The magnetization curve of the spin-(½, ½, 1) Heisenberg isosceles triangular tube

Each cell n ∈ ℤ has spins aₙ, bₙ and cₙ of lengths ½, ½ and 1 (ħ = 1), and

H = H₀ − h Sᶻ_total, with H₀ = Σₙ [−aₙ·aₙ₊₁ − bₙ·bₙ₊₁ − cₙ·cₙ₊₁ + aₙ·bₙ + bₙ·cₙ + 2 aₙ·cₙ].

Bound M, the ground state's Sᶻ per cell, for h ≥ 0.

Bounds on energies, M and h are rounded outwards (lower ones down, upper ones up). Widths come from the printed bounds.

Let e(h) be the ground-state energy per cell. At h = 2.4, the translates of

K = −a₂·a₃ − b₂·b₃ − c₁·c₂ + a₂·b₂ + b₂·c₂ + 2 a₂·c₂ − 2.25 aᶻ₂ − 0.15 aᶻ₃ − 2.75 bᶻ₂ + 0.35 bᶻ₃ + 0.25 cᶻ₁ − 2.65 cᶻ₂

add up to H. The lowest sectors of K begin at −5.055 for total Sᶻ = 0 (36 states), −5.317 for 1 (30), −5.365 for 2 (17) and −5.345 for 3 (6). So e(2.4) ≥ −5.365.

Below, L ≤ e comes in the same way from clusters of up to ten spins, with optimized weights. These are separate certificates, which are not printed, and L(2.4) = −5.259 improves on the bound from K. A matrix-product state with ⟨H₀⟩ ≤ ε and magnetization m (both rounded safely) gives e ≤ U = ε − hm, rounded up. Reversing all spins shows that M ≥ 0 for h > 0. A ground state at h is a trial state at h′, so (h′ − h)M ≤ U(h) − L(h′), and the best h′ on each side gives the last column. A cluster certificate proves M = 2 for h > 3.501.

h | ε | m | U | L | proved M
0 | −3.4842 | 0 | −3.4842 | −3.575 | within ±0.27
0.3 | −3.4584 | 0.1276 | −3.4966 | −3.587 | 0 to 0.49
0.6 | −3.3398 | 0.3857 | −3.5712 | −3.643 | 0 to 0.74
0.9 | −3.0231 | 0.7993 | −3.7424 | −3.793 | 0.33 to 1.01
1.2 | −2.8339 | 1 | −4.0339 | −4.06 | 0.80 to 1.03
1.5 | −2.8339 | 1 | −4.3339 | −4.352 | 0.91 to 1.03
1.8 | −2.8339 | 1 | −4.6339 | −4.651 | 0.956 to 1.042
2.1 | −2.8339 | 1 | −4.9339 | −4.953 | 0.971 to 1.069
2.4 | −2.8339 | 1 | −5.2339 | −5.259 | 0.97 to 1.14
2.7 | −2.4874 | 1.131 | −5.5411 | −5.575 | 0.99 to 1.37
3 | −1.7094 | 1.4041 | −5.9217 | −5.951 | 1.15 to 1.62
3.3 | −0.7855 | 1.697 | −6.3856 | −6.405 | 1.44 to 1.89
3.6 | 0.25 | 2 | −6.95 | −6.95 | 2

The trial energy −2.8339 − h exceeds L(1.2) by at most 0.0261 and L(2.7) by at most 0.0411, so 1 − 0.0261/(h − 1.2) ≤ M ≤ 1 + 0.0411/(2.7 − h) in between. For 1.5 ≤ h ≤ 2.1, this keeps M within 0.91 to 1.07, where 1 is 1/2 of saturation. The trial state at h = 1.2 has, averaged over n, ⟨aᶻₙ⟩ = −0.319, ⟨bᶻₙ⟩ = 0.497, ⟨cᶻₙ⟩ = 0.822, ⟨aₙ·aₙ₊₁⟩ = 0.180, ⟨bₙ·bₙ₊₁⟩ = 0.247, ⟨cₙ·cₙ₊₁⟩ = 0.855, ⟨aₙ·bₙ⟩ = −0.208, ⟨bₙ·cₙ⟩ = 0.435 and ⟨aₙ·cₙ⟩ = −0.890.

At h = 1.8, the rows 1.2 and 2.4 give (−4.06 + 4.6339)/0.6 ≤ M ≤ (−4.6339 + 5.259)/0.6. That interval depends on the cluster (a run of sites in the order a₁, b₁, c₁, a₂, …) as follows.

best of up to three clusters of each length, by the sum of both L | L(1.2) | L(2.4) | M(1.8) | width, as a part of saturation | time
a₁…c₂ | −4.138 | −5.338 | 0.82 to 1.18 | 18% | 0.06 s
c₁…c₃ | −4.077 | −5.303 | 0.92 to 1.12 | 10% | 0.3 s
c₁…a₄ | −4.074 | −5.28 | 0.93 to 1.08 | 7.5% | 1 s
a₁…c₃ | −4.068 | −5.27 | 0.94 to 1.07 | 6.5% | 2 s
first table (up to 10 spins) | −4.06 | −5.259 | 0.956 to 1.042 | 4.3% | 4 s

The rounded table can't prove an exactly flat plateau, but it limits how wide one can be. A state of magnetization M has ⟨H₀⟩ ≥ L + hM for every row of the first table. To be a ground state it must lie at or below every trial energy, which is possible only between the fields listed here for chosen values of M.

M | ⟨H₀⟩ ≥ | lowest h | highest h
0 | −3.575 | 0 | (−3.3398 + 3.575)/0.3857 ≤ 0.61
1 | −2.851 | (−2.851 + 3.0231)/(1 − 0.7993) ≥ 0.85 | (−2.4874 + 2.851)/(1.131 − 1) ≤ 2.78